Ground state of a quantum graph with one independent loop and six Dirichlet ends

The wires are AB, AC, AE, BD, CF, DE, DG, FH, HI, HJ, JK, JL, JM, BO, CO, EO, FO, GO, GO of length 1. On each, the Hamiltonian is −d²/dx². At an end marked O, ψ = 0. At the vertices A to M, ψ is continuous and its outgoing slopes add up to zero. Bound the lowest level λ₁.

Bounds are rounded outwards (lower ones down, upper ones up), and the tabulated energies are rounded up. Gaps come from the printed bounds.

The total length is 19, and cutting FH, HI, HJ, JK, JL or JM would isolate a part from O, so rearrangement onto an interval with one free end gives λ₁ ≥ π²/1444 ≥ 0.00683.

The torsion function w solves −w″ = 1. Its vertex values, named after the vertices, obey Σ(own − neighbour's)/ℓ = Σℓ/2, summed over a vertex's wires, of lengths ℓ:

6A − 2B − 2C − 2E = 3
−2A + 6B − 2D = 3
−2A + 6C − 2F = 3
−2B + 6D − 2E − 2G = 3
−2A − 2D + 6E = 3
−2C + 6F − 2H = 3
−2D + 6G = 3
−2F + 6H − 2I − 2J = 3
−2H + 2I = 1
−H + 4J − K − L − M = 2
−2J + 2K = 1
−2J + 2L = 1
−2J + 2M = 1

So (A, B, C, D, E, F, G, H, I, J, K, L, M) = (45, 34, 46, 36, 34, 72, 19, 149, 156, 198, 205, 205, 205)/14.

wire | ℓ | w, with x from the first end | maximum | ∫w | ∫w²
AB | 1 | 45/14 − 2x/7 − x²/2 | 45/14 at A | 61/21 | 8.490
AC | 1 | 45/14 + 4x/7 − x²/2 | 3.378 at x = 4/7 | 10/3 | 11.113
AE | 1 | 45/14 − 2x/7 − x²/2 | 45/14 at A | 61/21 | 8.490
BD | 1 | 17/7 + 9x/14 − x²/2 | 2.635 at x = 9/14 | 31/12 | 6.677
CF | 1 | 23/7 + 33x/14 − x²/2 | 36/7 at F | 4.2976 | 18.758
DE | 1 | 18/7 + 5x/14 − x²/2 | 2.635 at x = 5/14 | 31/12 | 6.677
DG | 1 | 18/7 − 5x/7 − x²/2 | 18/7 at D | 43/21 | 4.317
FH | 1 | 36/7 + 6x − x²/2 | 149/14 at H | 335/42 | 66.142
HI | 1 | 149/14 + x − x²/2 | 78/7 at I | 461/42 | 120.499
HJ | 1 | 149/14 + 4x − x²/2 | 99/7 at J | 262/21 | 156.678
JK | 1 | 99/7 + x − x²/2 | 205/14 at K | 304/21 | 209.582
JL | 1 | 99/7 + x − x²/2 | 205/14 at L | 304/21 | 209.582
JM | 1 | 99/7 + x − x²/2 | 205/14 at M | 304/21 | 209.582
BO | 1 | 17/7 − 27x/14 − x²/2 | 17/7 at B | 1.2976 | 2.177
CO | 1 | 23/7 − 39x/14 − x²/2 | 23/7 at C | 1.7262 | 3.881
EO | 1 | 17/7 − 27x/14 − x²/2 | 17/7 at E | 1.2976 | 2.177
FO | 1 | 36/7 − 65x/14 − x²/2 | 36/7 at F | 2.6548 | 9.253
GO | 1 | 19/14 − 6x/7 − x²/2 | 19/14 at G | 16/21 | 0.735
GO | 1 | 19/14 − 6x/7 − x²/2 | 19/14 at G | 16/21 | 0.735

For a positive function, the least value of −w″/w is a lower bound (Barta), so λ₁ ≥ 1/max w ≥ 0.06829. As a trial state, w gives λ₁ ≤ ∫w/∫w² ≈ 104.012/1055.55, at most 0.09854.

A bound on λ₂ comes from the trace of the Green function. Between vertices it is the inverse R of the conductance matrix, and 462R has the lower triangle

A: 270
B: 120 233
C: 108 48 228
D: 90 117 36 261
E: 120 79 48 117 233
F: 54 24 114 18 24 288
G: 30 39 12 87 39 6 183
H: 54 24 114 18 24 288 6 750
I: 54 24 114 18 24 288 6 750 1212
J: 54 24 114 18 24 288 6 750 750 1212
K: 54 24 114 18 24 288 6 750 750 1212 1674
L: 54 24 114 18 24 288 6 750 750 1212 1212 1674
M: 54 24 114 18 24 288 6 750 750 1212 1212 1212 1674

Setting ψ = 0 at all vertices lowers no level, and reduces Σ1/λₙ by T = Σℓ(Rᵤᵤ + Rᵤᵥ + Rᵥᵥ)/3 = (623 + 606 + 623 + 611 + 630 + 611 + 531 + 1326 + 2712 + 2712 + 4098 + 4098 + 4098 + 233 + 228 + 233 + 288 + 183 + 183)/1386 = 8209/462. It leaves the lowest levels π² and π². So 1/λ₁ ≤ T + 1/π², or λ₁ ≥ 0.05596, and 1/λ₂ ≤ T + 2/π² − 1/0.09854, or λ₂ ≥ 0.127.

The energy of w is 104.012/1055.55 ≈ 0.09854, and its variance is 19/1055.55 − 0.09854² ≈ 0.00829. Temple's bound is 0.09854 − 0.00829/(0.127 − 0.09854), which leaves nothing. Each further step solves −v″ = w and replaces w by v. The table gives its energy and variance, and Temple's bound both with λ₂ ≥ 0.127 and with λ₂ ≥ 0.504, which an exact count of levels proves.

step | upper | variance | lower, with 0.127 | with 0.504 | smaller gap/upper | time so far
1 | 0.09854 | 0.00829 | no bound | 0.07809 | 21% | <1 ms
2 | 0.084392 | 0.0001702 | 0.08039 | 0.08398 | 0.49% | 3 ms
3 | 0.08400014 | 4.68×10⁻⁶ | 0.083891 | 0.083988 | 0.014% | 5 ms
4 | 0.08398932 | 1.295×10⁻⁷ | 0.08398630 | 0.08398901 | 0.00037% | 8 ms